The ground-state spin of spins 1 on a heptagonal prism

All 14 sites have spin s = 1. H = Σ J Sᵢ·Sⱼ over 21 bonds:
J = 2 on 1–2, 1–7, 2–3, 3–4, 4–5, 5–6, 6–7, 8–9, 8–14, 9–10, 10–11, 11–12, 12–13, 13–14
J = 1 on 1–8, 2–9, 3–10, 4–11, 5–12, 6–13, 7–14
Without diagonalizing, which total spin from 0 to 14 has the least energy E(S)? M is the total Sᶻ.

Bounds are rounded outwards (lower ones down, upper ones up). Differences and the percentage come from the printed bounds.

Lieb–Mattis fails on the loop 1–2–3–4–5–6–7–1, with its 7 antiferromagnetic bonds. A best collinear state turns 2, 4, 6, 7, 8, 10, 12 down and frustrates 6–7, 13–14, for an energy −35 + 2×4 = −27 and |M| = 0. A matrix-product state certifies E(0) ≤ −42.735. Any sector with a lower bound above that is out.

Split H − 5M into solvable pieces and their symmetry images, whose minima add up to a lower bound. S(A) sums the spins on the sites A, and a ⊗ b → c gives the sizes of two spins and of their sum. M′ is a piece's own M:
  1.5 S₁·S₂ − 1.5M′ is least at 1 ⊗ 1 → 0: 1.5×(−2) − 1.5×0 = −3 [14 images]
  0.5 S(1,9)·S(2,8) − M′ is least at 2 ⊗ 2 → 1: 0.5×(−5) − 1×1 = −3.5 [7 images]
Bonds in several pieces get their full J: 1.5 + 0.5 = 2 on 1–2; 2×0.5 = 1 on 1–8 (and bonds equivalent by symmetry). The pieces' fields total 2×1.5 + 2×1 = 5 on every site. The sum is −14×3 − 7×3.5 = −66.5, so at M = S, E(S) ≥ −66.5 + 5S. That reaches −42.735 at S ≈ 4.75, and excludes S ≥ 5.

A moment bound minimizes ⟨H⟩ requiring only ⟨O†O⟩ ≥ 0 for spin polynomials O of a given degree (at degree 3, scalars and vectors on connected sites), and that S² acts as S(S+1) in the moments used. Optimality adds two facts about a sector's lowest state: ⟨[H, Sᵢ·Sⱼ×Sₖ]⟩ = 0, and ⟨[O, [H, O]]⟩ ≥ 0 for O = Σ c Sᵢ·Sⱼ. Certified bounds on E(S) (costs are for S = 0), with a dash where one wasn't run:
S | multiplets | degree 1 (7 moments, <0.1 s) ≥ | degree 2 (194, 0.3 s) ≥ | + optimality (194, 0.4 s) ≥ | + degree 3 (711, 2 s) ≥ | trial ≤
0 | 30,537 | −64.455 | −43.824 | −43.585 | −42.974 | −42.735
1 | 83,097 | −63.769 | −43.130 | −42.880 | −42.286 | −41.598
2 | 113,841 | −62.397 | −41.710 | – | – | –
3 | 118,482 | −60.339 | −39.514 | – | – | –
4 | 102,102 | −57.595 | −36.521 | – | – | –
The spins not listed are already excluded.

Degree 1 removes none; degree 2 removes S = 2, 3 and 4; optimality removes none; degree 3 removes S = 1. E(0) is enclosed to 0.239 (0.56% of 42.735). So the ground state has S = 0, as the collinear state suggests. The lowest level of another spin lies between −42.286 + 42.735 = 0.449 and −41.598 + 42.974 = 1.376 higher.

Uncertified, symmetrized ⟨Sᵢ·Sⱼ⟩ at S = 0 in the last relaxation (trial state in brackets), for one bond of each symmetry class: −1.27 (−1.26) on 1–2, −1.04 (−1.06) on 1–8.